²²F in Elliott's model with Majorana exchange, spin–orbit coupling and pairing: Casimir bounds

²²F is modelled as one proton and five neutrons in the sd shell, a finite basis of six oscillator orbitals, outside ¹⁶O. In MeV,
H = −0.05 Q·Q − 0.5 M − Σl·s − 0.4 P,
where Q = Σ √(16π/5) r²Y₂ is Elliott's quadrupole operator within the shell (oscillator length 1), M sums the exchange of positions over all pairs, Σl·s is the spin–orbit coupling, and P is isovector pairing, which has the eigenvalue 6 on one fully coherent L = S = 0 pair. Bound the ground-state energy E.

Bounds are rounded outwards (lower ones down, upper ones up). Gaps come from the printed numbers.

E is at least the sum of the terms' separate minima, which group theory bounds. Q·Q = 4C − 3L(L + 1) ≤ 4C, with the SU(3) Casimir C = λ² + μ² + λμ + 3λ + 3μ. The orbital symmetry is a Young diagram of 6 boxes, with at most four columns (for the four spin–isospin states), the first two holding at least 5. Its greatest C comes from giving its rows to orbitals (n_z, n_x, n_y) in an extreme order, with λ = Σ(n_z − n_x) and μ = Σ(n_x − n_y). For [3 2 1],
3·(2,0,0) + 2·(1,1,0) + (1,0,1) = (9, 2, 1), so (λ, μ) = (7, 1) and C = 81.
Another order gives 3·(2,0,0) + 2·(1,1,0) + (0,2,0) = (8, 4, 0), so (λ, μ) = (4, 4) and C = 72.
M is fixed by the diagram, as pairs in a row minus pairs in a column: 4 − 4 = 0.
The six diagrams are:
diagram | quanta | (λ, μ) | C | M | −0.2 C − 0.5 M
[3 2 1] | (9, 2, 1) | (7, 1) | 81 | 0 | −16.2
[3 1 1 1] | 3·(2,0,0) + (1,1,0) + (1,0,1) + (0,2,0) = (8, 3, 1) | (5, 2) | 60 | −3 | −10.5
[2 2 2] | 2·(2,0,0) + 2·(1,1,0) + 2·(1,0,1) = (8, 2, 2) | (6, 0) | 54 | −3 | −9.3
[2 2 1 1] | 2·(2,0,0) + 2·(1,1,0) + (1,0,1) + (0,2,0) = (7, 4, 1) | (3, 3) | 45 | −5 | −6.5
[2 1 1 1 1] | 2·(2,0,0) + (1,1,0) + (1,0,1) + (0,2,0) + (0,1,1) = (6, 4, 2) | (2, 2) | 24 | −9 | −0.3
[1 1 1 1 1 1] | (2,0,0) + (1,1,0) + (1,0,1) + (0,2,0) + (0,1,1) + (0,0,2) = (4, 4, 4) | (0, 0) | 0 | −15 | 7.5

Next, l·s is 1 in d5/2, 0 in s1/2 and −3/2 in d3/2. Filling in that order with protons and with neutrons, Σl·s ≤ [1·1] + [5·1] = 6. The SO(5) quasi-spin Casimir gives P = (6 − v)(24 − v)/8 + [t(t + 1) − T(T + 1)]/2, when v nucleons of isospin t are unpaired. For T ≥ 2, its greatest values are 12 at (v, t, T) = (0, 0, 3), 9 at (2, 1, 2), 8 at (2, 0, 2), 6 at (2, 1, 3) and 5 at (4, 2, 2). Together, E ≥ −16.2 − 1·6 − 0.4·12 = −27 MeV.

The density-matrix conditions DQG (⟨O†O⟩ ≥ 0 for O quadratic in the nucleon operators) and T1, T2 (⟨O†O + OO†⟩ ≥ 0 for cubic O), averaged over isospin with ⟨T²⟩ ≥ 6, treat the terms together. The caps Q·Q ≤ 324, M ≤ 0, Σl·s ≤ 6 and P ≤ 12 can be added to them. Gaps to the best upper bound are shares of the quadrupole energy's cap, 16.2 MeV, and the relaxations' means are uncertified.
method | bound | gap | ⟨Q·Q⟩ | ⟨M⟩ | ⟨Σl·s⟩ | ⟨P⟩ | time
separate minima | ≥ −27.00 | 52% | – | – | – | – | –
DQG | ≥ −29.10 | 65% | 409.81 | 2.81 | 1.67 | 13.84 | 70 ms
DQG, caps | ≥ −24.94 | 39% | 324.00 | 0.00 | 3.93 | 12.00 | 80 ms
DQG, T1, T2 | ≥ −25.85 | 45% | 372.03 | 2.29 | 1.56 | 11.35 | 0.8 s
DQG, T1, T2, caps | ≥ −23.70 | 31% | 324.00 | 0.00 | 3.07 | 11.06 | 0.8 s
Hartree–Fock | ≤ −16.22 | – | 263.31 | −0.14 | 2.14 | 2.49 | 0.1 s
diagonalization | ≤ −18.61 | – | 300.60 | −0.15 | 2.01 | 4.13 | 60 ms

The DQG optimum exceeds Q·Q's cap by 85.81, M's cap by 2.81 and P's cap by 1.84. Adding one cap alone raises its bound to −26.23 for Q·Q, −25.27 for M and −28.78 for P, and the other changes nothing to these digits. With T1 and T2, the optimum exceeds Q·Q's cap by 48.03 and M's cap by 2.29. Bounding only the mean of T² admits states of lower isospin, for which these caps needn't hold. In the best trial state, the terms fall short of their caps by 0.05·(324 − 300.60) ≈ 1.17 MeV (Q·Q), 0.5·(0 − (−0.15)) ≈ 0.08 MeV (M), 1·(6 − 2.01) ≈ 3.99 MeV (Σl·s) and 0.4·(12 − 4.13) ≈ 3.15 MeV (P). In all, −23.70 ≤ E ≤ −18.61 MeV, with the lower bound from the row for DQG, T1, T2 and caps, whose own certificate isn't printed. Since no other term can pass its cap, the ground state has ⟨Q·Q⟩ ≥ (18.61 − 0.5·0 − 1·6 − 0.4·12)/0.05 ≥ 156.